What an optimal P, Q and G certificate looks like

Example 1: formamidine, in 6-31G*

Formamidine (CH₄N₂, SMILES NC=N, with its heavy atoms numbered from the left). Its nuclei are fixed at these points, in Å:
N1 0.029 0.176 −1.102
C −0.003 −0.422 0.121
N3 −0.004 0.121 1.255
H4 −0.059 1.177 −1.164
H5 −0.099 −0.353 −1.946
H6 0.002 −1.507 0.084
H7 −0.003 1.14 1.234
We keep 18 electrons in 47 localized RHF/6-31G* orbitals, and freeze 6 core electrons. Filled in Hartree–Fock: 1 = p(N1), 2 = σ(N1–C), 3 = σ(N1–H4), 4 = σ(N1–H5), 5 = σ(C–N3), 6 = π(C–N3), 7 = σ(C–H6), 8 = sp(N3), 9 = σ(N3–H7). Empty: 10 = σ*(N1–C), 11 = σ*(N1–H4), 12 = σ*(N1–H5), 13 = σ*(C–N3), 14 = πx*(C–N3), 15 = σ*(C–H6), 16 = σ*(N3–H7). Outer (empty, and beyond the valence shells): 17–25 = s, px, py, pz, dxy, dyz, dz², dxz, dx²−y² on N1; 26–34 = s, px, py, pz, dxy, dyz, dz², dxz, dx²−y² on C; 35–43 = s, px, py, pz, dxy, dyz, dz², dxz, dx²−y² on N3; 44 = s on H4; 45 = s on H5; 46 = s on H6; 47 = s on H7.

H is the Hamiltonian in these orbitals, defined by its integrals rounded to doubles, and E₀ is its lowest singlet energy, in this finite basis and not the continuum. Energies are in millihartree, measured from the Hartree–Fock energy, rounded to −149.07141 hartree. Hartree–Fock means the solution that our iterations reach, which need not be the lowest. Bounds are proved, rounding errors included, and other numbers are only computed. The bounds are rounded outwards, and the windows between them come from the printed numbers. A solve can stop short of its optimum, usually by under 0.1 millihartree, so two solves of the same program can differ slightly.

A lower bound L comes from a semidefinite program that writes H − L as a sum of squares, plus terms that vanish at this electron number and spin. The P, Q and G conditions supply the squares O†O in which O is a sum of terms a_p a_q (P), of terms a†_p a†_q (Q), or of terms a†_p a_q and a constant (G).

An upper bound comes from a trial state, for which we try two or more choices of orbitals and starting point, suggested by a rough solve of a larger program that also has squares of cubic operators, and keep the most promising. Apart from the bound, we compute the state's second-order perturbation correction, from a random sample of its terms if there are too many to sum.

A selected-CI trial state of about 1 million determinants in localized orbitals gives E₀ ≤ −462.0, and second-order perturbation theory would lower its energy by 17.5. P, Q and G give E₀ ≥ −633.8, so the window between the bounds is 171.8 wide.

Each condition splits into blocks by the spin of O. Singlet P has the terms b(p,q) = (a_p↑ a_q↓ + a_q↑ a_p↓)/√2 and b(p,p) = a_p↑ a_p↓, and singlet Q has their adjoints. Singlet G has e(p,q) = (a†_p↑ a_q↑ + a†_p↓ a_q↓)/√2. For a triplet block we show one spin component, which carries the weight of all three. Every term of G has its Hartree–Fock mean subtracted. A block's weight is the sum of its squared coefficients, its rank counts its orthogonal squares that weigh over 1 millihartree, and its slack is the mean of its squares in the trial state. The slacks add up to the window, apart from rounding. A spin multiplet of squares counts once in the rank, and in full in the weight.
block | rank | weight | slack
singlet P | 733 | 60000 | 26.41
triplet P | 592 | 120000 | 21.48
singlet Q | 24 | 2200 | 7.74
triplet Q | 2 | 43 | 0.20
singlet G | 334 | 82000 | 88.07
triplet G | 200 | 40000 | 27.78

Let Z be a block's Gram matrix, so that its squares sum to Σ Z_AB A†B over its terms A and B. A term's weight is Z_AA. Completing the square on A splits off Z_AA O†O, with O = Σ_B (Z_AB/Z_AA) B. The bound is tight only if O nearly annihilates the ground state. If Hartree–Fock dominates that state, O is built mostly of terms that annihilate Hartree–Fock, and uses the other terms X to cancel what correlation leaves. If X is nearly orthogonal to the rest of those, its best coefficient is about −Σ_B c_B ⟨X†B⟩/⟨X†X⟩, where the c_B are the coefficients of the terms that annihilate Hartree–Fock. Below, means are in the trial state, in thousandths.

Singlet P. Here are some of its heaviest terms.
term | orbitals | weight
b(40,40) | outer dyz(N3) | 400
b(22,22) | outer dyz(N1) | 380
b(23,23) | outer dz²(N1) | 360
b(41,41) | outer dz²(N3) | 350
b(39,39) | outer dxy(N3) | 340
b(43,43) | outer dx²−y²(N3) | 330
b(31,31) | outer dyz(C) | 330
b(25,25) | outer dx²−y²(N1) | 330

Complete the square on b(40,40). The largest term of O that doesn't annihilate Hartree–Fock is X = b(8,8), for sp(N3), with ⟨X†X⟩ = 975. The largest that do are these.
term B | orbitals | coefficient | ⟨B†B⟩ | ⟨X†B⟩
b(40,40) | outer dyz(N3) | 1.00 | 0.50 | −16
b(41,41) | outer dz²(N3) | 0.64 | 0.45 | −16
b(43,41) | outer dx²−y²(N3) and outer dz²(N3) | 0.38 | 0.12 | 0
b(39,39) | outer dxy(N3) | 0.31 | 0.49 | −9
b(42,42) | outer dxz(N3) | 0.30 | 0.48 | −15
b(43,43) | outer dx²−y²(N3) | 0.28 | 0.39 | −8
These suggest −(−1.00·16 − 0.64·16 − 0.31·9 − 0.30·15 − 0.28·8)/975 = 0.037 for the coefficient of X, and the certificate has 0.084.
With only the terms that annihilate Hartree–Fock, ⟨O†O⟩ would be 5.6. With all its terms it is 3.3.

Complete the square on b(23,23). The largest term of O that doesn't annihilate Hartree–Fock is X = b(4,4), for σ(N1–H5), with ⟨X†X⟩ = 980. The largest that do are these.
term B | orbitals | coefficient | ⟨B†B⟩ | ⟨X†B⟩
b(23,23) | outer dz²(N1) | 1.00 | 0.37 | −11
b(22,22) | outer dyz(N1) | 0.69 | 0.38 | −11
b(24,24) | outer dxz(N1) | 0.62 | 0.60 | −10
b(25,25) | outer dx²−y²(N1) | 0.18 | 0.54 | −6
b(21,21) | outer dxy(N1) | 0.15 | 0.67 | −6
These suggest −(−1.00·11 − 0.69·11 − 0.62·10 − 0.18·6 − 0.15·6)/980 = 0.027 for the coefficient of X, and the certificate has 0.075.
With only the terms that annihilate Hartree–Fock, ⟨O†O⟩ would be 5.8. With all its terms it is 3.7.

Triplet P. Here are some of its heaviest terms.
term | orbitals | weight
a41↑ a8↑ | outer dz²(N3) and sp(N3) | 1200
a24↑ a1↑ | outer dxz(N1) and p(N1) | 1100
a21↑ a1↑ | outer dxy(N1) and p(N1) | 1100
a25↑ a1↑ | outer dx²−y²(N1) and p(N1) | 1100
a47↑ a9↑ | outer s(H7) and σ(N3–H7) | 1000
a40↑ a8↑ | outer dyz(N3) and sp(N3) | 1000
a46↑ a7↑ | outer s(H6) and σ(C–H6) | 1000
a42↑ a8↑ | outer dxz(N3) and sp(N3) | 1000

Complete the square on a41↑ a8↑. The largest term of O that doesn't annihilate Hartree–Fock is X = a8↑ a5↑, for sp(N3) and σ(C–N3), with ⟨X†X⟩ = 971. The largest that do are these.
term B | orbitals | coefficient | ⟨B†B⟩ | ⟨X†B⟩
a41↑ a8↑ | outer dz²(N3) and sp(N3) | 1.00 | 0.85 | 2
a42↑ a6↑ | outer dxz(N3) and π(C–N3) | −0.31 | 1.1 | 0
a38↑ a8↑ | outer pz(N3) and sp(N3) | −0.29 | 0.66 | −1
a41↑ a5↑ | outer dz²(N3) and σ(C–N3) | −0.28 | 1.3 | 0
a40↑ a9↑ | outer dyz(N3) and σ(N3–H7) | −0.19 | 1.2 | 0
a40↑ a5↑ | outer dyz(N3) and σ(C–N3) | 0.16 | 1.3 | 1
These suggest −(1.00·2 + 0.29·1 + 0.16·1)/971 = −0.003 for the coefficient of X, and the certificate has −0.005.
With only the terms that annihilate Hartree–Fock, ⟨O†O⟩ would be 0.36. With all its terms it is 0.36.

Complete the square on a24↑ a1↑. Its largest terms are these.
term B | orbitals | coefficient | ⟨B†B⟩
a24↑ a1↑ | outer dxz(N1) and p(N1) | 1.00 | 0.88
a25↑ a2↑ | outer dx²−y²(N1) and σ(N1–C) | 0.32 | 1.8
a25↑ a4↑ | outer dx²−y²(N1) and σ(N1–H5) | −0.31 | 1.7
a23↑ a4↑ | outer dz²(N1) and σ(N1–H5) | 0.21 | 1.1
a23↑ a2↑ | outer dz²(N1) and σ(N1–C) | −0.20 | 1.1
a22↑ a3↑ | outer dyz(N1) and σ(N1–H4) | −0.12 | 1.1
a12↑ a4↑ | σ*(N1–H5) and σ(N1–H5) | −0.11 | 2.0
With only the terms that annihilate Hartree–Fock, ⟨O†O⟩ would be 0.36. With all its terms it is 0.37.

Singlet Q. Here are some of its heaviest terms.
term | orbitals | weight
b(4,4)† | σ(N1–H5) | 250
b(2,2)† | σ(N1–C) | 220
b(5,5)† | σ(C–N3) | 210
b(7,7)† | σ(C–H6) | 210
b(9,9)† | σ(N3–H7) | 190
b(8,8)† | sp(N3) | 130
b(1,1)† | p(N1) | 110
b(6,5)† | π(C–N3) and σ(C–N3) | 90

Complete the square on b(4,4)†. The largest term of O that doesn't annihilate Hartree–Fock is X = b(12,12)†, for σ*(N1–H5), with ⟨X†X⟩ = 985. The largest that do are these.
term B | orbitals | coefficient | ⟨B†B⟩ | ⟨X†B⟩
b(4,4)† | σ(N1–H5) | 1.00 | 8.0 | −73
b(1,1)† | p(N1) | 0.14 | 7.8 | −13
b(3,3)† | σ(N1–H4) | 0.08 | 8.0 | −8
b(2,2)† | σ(N1–C) | 0.08 | 5.9 | −7
b(14,1)† | πx*(C–N3) and p(N1) | −0.04 | 19.3 | 0
These suggest −(−1.00·73 − 0.14·13 − 0.08·8 − 0.08·7)/985 = 0.077 for the coefficient of X, and the certificate has 0.098.
With only the terms that annihilate Hartree–Fock, ⟨O†O⟩ would be 9.6. With all its terms it is 3.0.

Singlet G. Here are some of its heaviest terms.
term | orbitals | weight
e(5,13) | σ*(C–N3) → σ(C–N3) | 750
e(2,10) | σ*(N1–C) → σ(N1–C) | 680
e(1,21) | outer dxy(N1) → p(N1) | 670
e(1,25) | outer dx²−y²(N1) → p(N1) | 650
e(8,41) | outer dz²(N3) → sp(N3) | 620
e(3,11) | σ*(N1–H4) → σ(N1–H4) | 620
e(4,12) | σ*(N1–H5) → σ(N1–H5) | 610
e(2,32) | outer dz²(C) → σ(N1–C) | 590

Complete the square on e(5,13). The largest term of O that doesn't annihilate Hartree–Fock is X = e(14,6), for π(C–N3) → πx*(C–N3), with ⟨X†X⟩ = 960. The largest that do are these.
term B | orbitals | coefficient | ⟨B†B⟩ | ⟨X†B⟩
e(5,13) | σ*(C–N3) → σ(C–N3) | 1.00 | 11.3 | −69
e(5,41) | outer dz²(N3) → σ(C–N3) | −0.34 | 0.82 | 0
e(6,14) | πx*(C–N3) → π(C–N3) | 0.34 | 31.5 | −124
e(5,31) | outer dyz(C) → σ(C–N3) | 0.32 | 0.53 | 0
e(5,32) | outer dz²(C) → σ(C–N3) | 0.32 | 0.59 | −1
e(5,40) | outer dyz(N3) → σ(C–N3) | −0.29 | 0.91 | −2
e(8,8) | sp(N3) | −0.26 | 23.2 | 0
These suggest −(−1.00·69 − 0.34·124 − 0.32·1 + 0.29·2)/960 = 0.116 for the coefficient of X, and the certificate has 0.171.
With only the terms that annihilate Hartree–Fock, ⟨O†O⟩ would be 54.5. With all its terms it is 4.6.

Complete the square on e(3,11). The largest term of O that doesn't annihilate Hartree–Fock is X = e(11,3), for σ(N1–H4) → σ*(N1–H4), with ⟨X†X⟩ = 986. The largest that do are these.
term B | orbitals | coefficient | ⟨B†B⟩ | ⟨X†B⟩
e(3,11) | σ*(N1–H4) → σ(N1–H4) | 1.00 | 11.0 | −74
e(3,44) | outer s(H4) → σ(N1–H4) | 0.39 | 0.95 | −9
e(1,18) | outer px(N1) → p(N1) | −0.34 | 8.8 | 43
e(3,17) | outer s(N1) → σ(N1–H4) | −0.30 | 0.38 | 4
e(3,19) | outer py(N1) → σ(N1–H4) | −0.29 | 1.1 | 7
e(3,25) | outer dx²−y²(N1) → σ(N1–H4) | −0.26 | 1.0 | 4
These suggest −(−1.00·74 − 0.39·9 − 0.34·43 − 0.30·4 − 0.29·7 − 0.26·4)/986 = 0.098 for the coefficient of X, and the certificate has 0.141.
With only the terms that annihilate Hartree–Fock, ⟨O†O⟩ would be 42.4. With all its terms it is 3.5.

Triplet G. Here are some of its heaviest terms.
term | orbitals | weight
a†9↓ a47↑ | outer s(H7) → σ(N3–H7) | 740
a†4↓ a45↑ | outer s(H5) → σ(N1–H5) | 710
a†3↓ a44↑ | outer s(H4) → σ(N1–H4) | 710
a†7↓ a46↑ | outer s(H6) → σ(C–H6) | 630
a†8↓ a41↑ | outer dz²(N3) → sp(N3) | 450
a†1↓ a24↑ | outer dxz(N1) → p(N1) | 410
a†1↓ a25↑ | outer dx²−y²(N1) → p(N1) | 400
a†5↓ a32↑ | outer dz²(C) → σ(C–N3) | 400

Complete the square on a†9↓ a47↑. The largest term of O that doesn't annihilate Hartree–Fock is X = a†16↓ a9↑, for σ(N3–H7) → σ*(N3–H7), with ⟨X†X⟩ = 979. The largest that do are these.
term B | orbitals | coefficient | ⟨B†B⟩ | ⟨X†B⟩
a†9↓ a47↑ | outer s(H7) → σ(N3–H7) | 1.00 | 0.68 | 7
a†9↓ a16↑ | σ*(N3–H7) → σ(N3–H7) | 0.38 | 7.3 | 78
a†9↓ a37↑ | outer py(N3) → σ(N3–H7) | 0.28 | 0.26 | −7
a†9↓ a43↑ | outer dx²−y²(N3) → σ(N3–H7) | −0.27 | 0.37 | −5
a†9↓ a35↑ | outer s(N3) → σ(N3–H7) | 0.14 | 0.31 | −2
These suggest −(1.00·7 + 0.38·78 − 0.28·7 + 0.27·5 − 0.14·2)/979 = −0.037 for the coefficient of X, and the certificate has −0.044.
With only the terms that annihilate Hartree–Fock, ⟨O†O⟩ would be 2.1. With all its terms it is 0.28.

Complete the square on a†3↓ a44↑. The largest term of O that doesn't annihilate Hartree–Fock is X = a†11↓ a3↑, for σ(N1–H4) → σ*(N1–H4), with ⟨X†X⟩ = 981. The largest that do are these.
term B | orbitals | coefficient | ⟨B†B⟩ | ⟨X†B⟩
a†3↓ a44↑ | outer s(H4) → σ(N1–H4) | 1.00 | 0.60 | 9
a†3↓ a11↑ | σ*(N1–H4) → σ(N1–H4) | 0.42 | 6.4 | 74
a†3↓ a19↑ | outer py(N1) → σ(N1–H4) | 0.33 | 0.23 | −7
a†3↓ a25↑ | outer dx²−y²(N1) → σ(N1–H4) | −0.30 | 0.35 | −4
a†3↓ a28↑ | outer py(C) → σ(N1–H4) | −0.19 | 0.030 | 0
a†3↓ a17↑ | outer s(N1) → σ(N1–H4) | 0.14 | 0.18 | −4
These suggest −(1.00·9 + 0.42·74 − 0.33·7 + 0.30·4 − 0.14·4)/981 = −0.039 for the coefficient of X, and the certificate has −0.047.
With only the terms that annihilate Hartree–Fock, ⟨O†O⟩ would be 2.3. With all its terms it is 0.32.

Example 2: formamidine with the three bonds at N1 each 32° out of plane, in 6-31G

The definitions and methods carry over from above, with every symbol now referring to this example.

Formamidine (CH₄N₂, SMILES NC=N, with its heavy atoms numbered from the left), with the three bonds at N1 each 32° out of plane. Its nuclei are fixed at these points, in Å:
N1 0.632 0.094 −0.957
C −0.094 −0.402 0.082
N3 −0.499 0.202 1.109
H4 0.112 0.954 −1.014
H5 0.091 −0.348 −1.678
H6 −0.314 −1.461 0.004
H7 −0.262 1.193 1.136
We keep 18 electrons in 32 localized RHF/6-31G orbitals, and freeze 6 core electrons. Filled in Hartree–Fock: 1 = sp(N1), 2 = σ(N1–C), 3 = σ(N1–H4), 4 = σ(N1–H5), 5 = σ(C–N3), 6 = π(C–N3), 7 = σ(C–H6), 8 = sp(N3), 9 = σ(N3–H7). Empty: 10 = σ*(N1–C), 11 = σ*(N1–H4), 12 = σ*(N1–H5), 13 = σ*(C–N3), 14 = π*(C–N3), 15 = σ*(C–H6), 16 = σ*(N3–H7). Outer (empty, and beyond the valence shells): 17–20 = s, px, py, pz on N1; 21–24 = s, px, py, pz on C; 25–28 = s, px, py, pz on N3; 29 = s on H4; 30 = s on H5; 31 = s on H6; 32 = s on H7.

Energies are in millihartree, measured from the Hartree–Fock energy, rounded to −148.95193 hartree.

A selected-CI trial state of about 1 million determinants in localized orbitals gives E₀ ≤ −335.6, and second-order perturbation theory would lower its energy by 7.2. P, Q and G give E₀ ≥ −449.5, so the window between the bounds is 113.9 wide.

block | rank | weight | slack
singlet P | 267 | 18000 | 10.46
triplet P | 198 | 33000 | 11.30
singlet Q | 26 | 2400 | 7.79
triplet Q | 5 | 470 | 1.43
singlet G | 219 | 39000 | 63.43
triplet G | 128 | 18000 | 19.42

Singlet P. Here are some of its heaviest terms.
term | orbitals | weight
b(30,30) | outer s(H5) | 280
b(32,32) | outer s(H7) | 280
b(29,29) | outer s(H4) | 270
b(31,31) | outer s(H6) | 270
b(30,12) | outer s(H5) and σ*(N1–H5) | 240
b(29,11) | outer s(H4) and σ*(N1–H4) | 230
b(31,15) | outer s(H6) and σ*(C–H6) | 210
b(32,16) | outer s(H7) and σ*(N3–H7) | 210

Complete the square on b(30,30). The largest term of O that doesn't annihilate Hartree–Fock is X = b(4,4), for σ(N1–H5), with ⟨X†X⟩ = 980. The largest that do are these.
term B | orbitals | coefficient | ⟨B†B⟩ | ⟨X†B⟩
b(30,30) | outer s(H5) | 1.00 | 0.46 | −21
b(12,12) | σ*(N1–H5) | 0.39 | 7.8 | −82
b(30,12) | outer s(H5) and σ*(N1–H5) | 0.34 | 0.23 | −13
b(30,4) | outer s(H5) and σ(N1–H5) | −0.24 | 0.44 | 4
b(12,4) | σ*(N1–H5) and σ(N1–H5) | −0.22 | 7.1 | −4
b(17,12) | outer s(N1) and σ*(N1–H5) | 0.16 | 0.30 | 4
b(30,18) | outer s(H5) and outer px(N1) | −0.13 | 0.035 | 2
These suggest −(−1.00·21 − 0.39·82 − 0.34·13 − 0.24·4 + 0.22·4 + 0.16·4 − 0.13·2)/980 = 0.058 for the coefficient of X, and the certificate has 0.081.
With only the terms that annihilate Hartree–Fock, ⟨O†O⟩ would be 4.0. With all its terms it is 0.59.

Complete the square on b(31,31). The largest term of O that doesn't annihilate Hartree–Fock is X = b(7,7), for σ(C–H6), with ⟨X†X⟩ = 981. The largest that do are these.
term B | orbitals | coefficient | ⟨B†B⟩ | ⟨X†B⟩
b(31,31) | outer s(H6) | 1.00 | 0.67 | −24
b(15,15) | σ*(C–H6) | 0.36 | 6.9 | −79
b(15,7) | σ*(C–H6) and σ(C–H6) | −0.30 | 5.0 | −8
b(31,15) | outer s(H6) and σ*(C–H6) | 0.29 | 0.074 | −7
b(31,7) | outer s(H6) and σ(C–H6) | −0.29 | 0.57 | 7
b(23,15) | outer py(C) and σ*(C–H6) | −0.13 | 0.17 | −10
b(23,7) | outer py(C) and σ(C–H6) | 0.12 | 1.6 | 2
These suggest −(−1.00·24 − 0.36·79 + 0.30·8 − 0.29·7 − 0.29·7 + 0.13·10 + 0.12·2)/981 = 0.054 for the coefficient of X, and the certificate has 0.079.
With only the terms that annihilate Hartree–Fock, ⟨O†O⟩ would be 3.8. With all its terms it is 0.62.

Triplet P. Here are some of its heaviest terms.
term | orbitals | weight
a31↑ a7↑ | outer s(H6) and σ(C–H6) | 1100
a30↑ a4↑ | outer s(H5) and σ(N1–H5) | 1000
a29↑ a3↑ | outer s(H4) and σ(N1–H4) | 1000
a32↑ a9↑ | outer s(H7) and σ(N3–H7) | 980
a17↑ a1↑ | outer s(N1) and sp(N1) | 770
a25↑ a8↑ | outer s(N3) and sp(N3) | 760
a18↑ a1↑ | outer px(N1) and sp(N1) | 640
a27↑ a8↑ | outer py(N3) and sp(N3) | 630

Complete the square on a31↑ a7↑. Its largest terms are these.
term B | orbitals | coefficient | ⟨B†B⟩
a31↑ a7↑ | outer s(H6) and σ(C–H6) | 1.00 | 0.092
a15↑ a7↑ | σ*(C–H6) and σ(C–H6) | 0.49 | 1.9
a31↑ a8↑ | outer s(H6) and sp(N3) | −0.12 | 1.1
a23↑ a7↑ | outer py(C) and σ(C–H6) | −0.12 | 0.92
a31↑ a2↑ | outer s(H6) and σ(N1–C) | −0.11 | 1.1
With only the terms that annihilate Hartree–Fock, ⟨O†O⟩ would be 0.26. With all its terms it is 0.27.

Complete the square on a18↑ a1↑. The largest term of O that doesn't annihilate Hartree–Fock is X = a6↑ a1↑, for π(C–N3) and sp(N1), with ⟨X†X⟩ = 946. The largest that do are these.
term B | orbitals | coefficient | ⟨B†B⟩ | ⟨X†B⟩
a18↑ a1↑ | outer px(N1) and sp(N1) | 1.00 | 0.74 | 1
a17↑ a1↑ | outer s(N1) and sp(N1) | 0.72 | 0.42 | 0
a19↑ a3↑ | outer py(N1) and σ(N1–H4) | 0.18 | 0.73 | 0
a12↑ a4↑ | σ*(N1–H5) and σ(N1–H5) | −0.18 | 1.9 | 0
a11↑ a3↑ | σ*(N1–H4) and σ(N1–H4) | −0.18 | 1.9 | 0
a17↑ a3↑ | outer s(N1) and σ(N1–H4) | 0.17 | 1.8 | 0
a20↑ a4↑ | outer pz(N1) and σ(N1–H5) | −0.15 | 1.0 | 0
a10↑ a2↑ | σ*(N1–C) and σ(N1–C) | −0.15 | 4.7 | 0
These suggest −(1.00·1)/946 = −0.001 for the coefficient of X, and the certificate has −0.007.
With only the terms that annihilate Hartree–Fock, ⟨O†O⟩ would be 0.48. With all its terms it is 0.48.

Singlet Q. Here are some of its heaviest terms.
term | orbitals | weight
b(7,7)† | σ(C–H6) | 230
b(8,8)† | sp(N3) | 220
b(4,4)† | σ(N1–H5) | 210
b(3,3)† | σ(N1–H4) | 210
b(1,1)† | sp(N1) | 210
b(5,5)† | σ(C–N3) | 190
b(9,9)† | σ(N3–H7) | 180
b(2,2)† | σ(N1–C) | 160

Complete the square on b(7,7)†. The largest term of O that doesn't annihilate Hartree–Fock is X = b(15,15)†, for σ*(C–H6), with ⟨X†X⟩ = 985. The largest that do are these.
term B | orbitals | coefficient | ⟨B†B⟩ | ⟨X†B⟩
b(7,7)† | σ(C–H6) | 1.00 | 8.8 | −79
b(2,2)† | σ(N1–C) | 0.10 | 5.2 | −6
b(5,5)† | σ(C–N3) | 0.10 | 3.4 | −5
b(7,5)† | σ(C–H6) and σ(C–N3) | 0.09 | 0.95 | 5
b(6,6)† | π(C–N3) | 0.09 | 25.3 | −4
b(7,2)† | σ(C–H6) and σ(N1–C) | 0.07 | 1.3 | 10
b(14,6)† | π*(C–N3) and π(C–N3) | 0.07 | 20.5 | 0
b(8,7)† | sp(N3) and σ(C–H6) | −0.06 | 0.53 | 8
These suggest −(−1.00·79 − 0.10·6 − 0.10·5 + 0.09·5 − 0.09·4 + 0.07·10 − 0.06·8)/985 = 0.081 for the coefficient of X, and the certificate has 0.105.
With only the terms that annihilate Hartree–Fock, ⟨O†O⟩ would be 10.4. With all its terms it is 3.7.

Triplet Q. Here are some of its heaviest terms.
term | orbitals | weight
a†10↑ a†2↑ | σ*(N1–C) and σ(N1–C) | 130
a†11↑ a†3↑ | σ*(N1–H4) and σ(N1–H4) | 66
a†13↑ a†5↑ | σ*(C–N3) and σ(C–N3) | 56
a†12↑ a†4↑ | σ*(N1–H5) and σ(N1–H5) | 54
a†14↑ a†6↑ | π*(C–N3) and π(C–N3) | 29
a†16↑ a†9↑ | σ*(N3–H7) and σ(N3–H7) | 21
a†14↑ a†2↑ | π*(C–N3) and σ(N1–C) | 15

Complete the square on a†10↑ a†2↑. The largest term of O that doesn't annihilate Hartree–Fock is X = a†14↑ a†12↑, for π*(C–N3) and σ*(N1–H5), with ⟨X†X⟩ = 948. The largest that do are these.
term B | orbitals | coefficient | ⟨B†B⟩ | ⟨X†B⟩
a†10↑ a†2↑ | σ*(N1–C) and σ(N1–C) | 1.00 | 4.2 | 0
a†11↑ a†3↑ | σ*(N1–H4) and σ(N1–H4) | 0.62 | 3.8 | 0
a†12↑ a†4↑ | σ*(N1–H5) and σ(N1–H5) | 0.56 | 3.9 | −1
a†14↑ a†6↑ | π*(C–N3) and π(C–N3) | −0.32 | 7.6 | 0
a†13↑ a†5↑ | σ*(C–N3) and σ(C–N3) | −0.30 | 3.5 | 0
a†14↑ a†1↑ | π*(C–N3) and sp(N1) | −0.21 | 9.4 | 0
a†10↑ a†3↑ | σ*(N1–C) and σ(N1–H4) | 0.19 | 13.7 | 0
a†15↑ a†7↑ | σ*(C–H6) and σ(C–H6) | −0.17 | 4.7 | 0
These suggest −(−0.56·1)/948 = 0.001 for the coefficient of X, and the certificate has 0.006.
With only the terms that annihilate Hartree–Fock, ⟨O†O⟩ would be 6.2. With all its terms it is 6.2.

Singlet G. Here are some of its heaviest terms.
term | orbitals | weight
e(5,13) | σ*(C–N3) → σ(C–N3) | 780
e(2,10) | σ*(N1–C) → σ(N1–C) | 710
e(3,11) | σ*(N1–H4) → σ(N1–H4) | 650
e(4,12) | σ*(N1–H5) → σ(N1–H5) | 650
e(9,16) | σ*(N3–H7) → σ(N3–H7) | 630
e(4,30) | outer s(H5) → σ(N1–H5) | 630
e(9,32) | outer s(H7) → σ(N3–H7) | 620
e(7,15) | σ*(C–H6) → σ(C–H6) | 560

Complete the square on e(5,13). The largest term of O that doesn't annihilate Hartree–Fock is X = e(14,6), for π(C–N3) → π*(C–N3), with ⟨X†X⟩ = 958. The largest that do are these.
term B | orbitals | coefficient | ⟨B†B⟩ | ⟨X†B⟩
e(5,13) | σ*(C–N3) → σ(C–N3) | 1.00 | 12.2 | −73
e(6,14) | π*(C–N3) → π(C–N3) | 0.33 | 38.6 | −146
e(8,8) | sp(N3) | −0.25 | 18.3 | 1
e(9,9) | σ(N3–H7) | −0.23 | 22.5 | 0
e(16,16) | σ*(N3–H7) | −0.22 | 20.1 | 1
These suggest −(−1.00·73 − 0.33·146 − 0.25·1 − 0.22·1)/958 = 0.127 for the coefficient of X, and the certificate has 0.182.
With only the terms that annihilate Hartree–Fock, ⟨O†O⟩ would be 59.7. With all its terms it is 3.6.

Complete the square on e(7,15). The largest term of O that doesn't annihilate Hartree–Fock is X = e(15,7), for σ(C–H6) → σ*(C–H6), with ⟨X†X⟩ = 986. The largest that do are these.
term B | orbitals | coefficient | ⟨B†B⟩ | ⟨X†B⟩
e(7,15) | σ*(C–H6) → σ(C–H6) | 1.00 | 10.5 | −79
e(7,31) | outer s(H6) → σ(C–H6) | 0.37 | 1.3 | −5
e(7,23) | outer py(C) → σ(C–H6) | 0.33 | 1.0 | −7
e(7,21) | outer s(C) → σ(C–H6) | −0.26 | 0.37 | 2
e(31,31) | outer s(H6) | −0.24 | 1.8 | 0
e(6,22) | outer px(C) → π(C–N3) | −0.19 | 2.2 | 23
e(14,22) | outer px(C) → π*(C–N3) | −0.19 | 2.3 | 2
e(15,31) | outer s(H6) → σ*(C–H6) | 0.18 | 1.2 | 4
These suggest −(−1.00·79 − 0.37·5 − 0.33·7 − 0.26·2 − 0.19·23 − 0.19·2 + 0.18·4)/986 = 0.089 for the coefficient of X, and the certificate has 0.137.
With only the terms that annihilate Hartree–Fock, ⟨O†O⟩ would be 28.7. With all its terms it is 3.3.

Triplet G. Here are some of its heaviest terms.
term | orbitals | weight
a†9↓ a32↑ | outer s(H7) → σ(N3–H7) | 620
a†4↓ a30↑ | outer s(H5) → σ(N1–H5) | 600
a†7↓ a31↑ | outer s(H6) → σ(C–H6) | 590
a†3↓ a29↑ | outer s(H4) → σ(N1–H4) | 570
a†9↓ a16↑ | σ*(N3–H7) → σ(N3–H7) | 300
a†5↓ a13↑ | σ*(C–N3) → σ(C–N3) | 290
a†7↓ a15↑ | σ*(C–H6) → σ(C–H6) | 290
a†2↓ a10↑ | σ*(N1–C) → σ(N1–C) | 260

Complete the square on a†9↓ a32↑. The largest term of O that doesn't annihilate Hartree–Fock is X = a†16↓ a9↑, for σ(N3–H7) → σ*(N3–H7), with ⟨X†X⟩ = 981. The largest that do are these.
term B | orbitals | coefficient | ⟨B†B⟩ | ⟨X†B⟩
a†9↓ a32↑ | outer s(H7) → σ(N3–H7) | 1.00 | 0.72 | 8
a†9↓ a16↑ | σ*(N3–H7) → σ(N3–H7) | 0.36 | 7.7 | 81
a†9↓ a27↑ | outer py(N3) → σ(N3–H7) | 0.18 | 0.32 | −8
a†16↓ a32↑ | outer s(H7) → σ*(N3–H7) | 0.15 | 0.96 | 3
a†9↓ a23↑ | outer py(C) → σ(N3–H7) | −0.13 | 0.069 | 0
a†32↓ a32↑ | outer s(H7) | −0.10 | 0.51 | 0
a†9↓ a26↑ | outer px(N3) → σ(N3–H7) | 0.08 | 0.59 | −2
a†9↓ a24↑ | outer pz(C) → σ(N3–H7) | 0.07 | 0.075 | 2
These suggest −(1.00·8 + 0.36·81 − 0.18·8 + 0.15·3 − 0.08·2 + 0.07·2)/981 = −0.037 for the coefficient of X, and the certificate has −0.045.
With only the terms that annihilate Hartree–Fock, ⟨O†O⟩ would be 2.3. With all its terms it is 0.33.

Complete the square on a†3↓ a29↑. The largest term of O that doesn't annihilate Hartree–Fock is X = a†11↓ a3↑, for σ(N1–H4) → σ*(N1–H4), with ⟨X†X⟩ = 981. The largest that do are these.
term B | orbitals | coefficient | ⟨B†B⟩ | ⟨X†B⟩
a†3↓ a29↑ | outer s(H4) → σ(N1–H4) | 1.00 | 0.68 | 9
a†3↓ a11↑ | σ*(N1–H4) → σ(N1–H4) | 0.34 | 7.9 | 83
a†3↓ a18↑ | outer px(N1) → σ(N1–H4) | −0.21 | 0.73 | 2
a†11↓ a29↑ | outer s(H4) → σ*(N1–H4) | 0.19 | 0.94 | 3
a†3↓ a17↑ | outer s(N1) → σ(N1–H4) | 0.17 | 0.29 | −3
a†1↓ a29↑ | outer s(H4) → sp(N1) | −0.10 | 0.067 | −3
a†11↓ a11↑ | σ*(N1–H4) | 0.08 | 4.7 | −4
These suggest −(1.00·9 + 0.34·83 − 0.21·2 + 0.19·3 − 0.17·3 + 0.10·3 − 0.08·4)/981 = −0.038 for the coefficient of X, and the certificate has −0.045.
With only the terms that annihilate Hartree–Fock, ⟨O†O⟩ would be 2.2. With all its terms it is 0.31.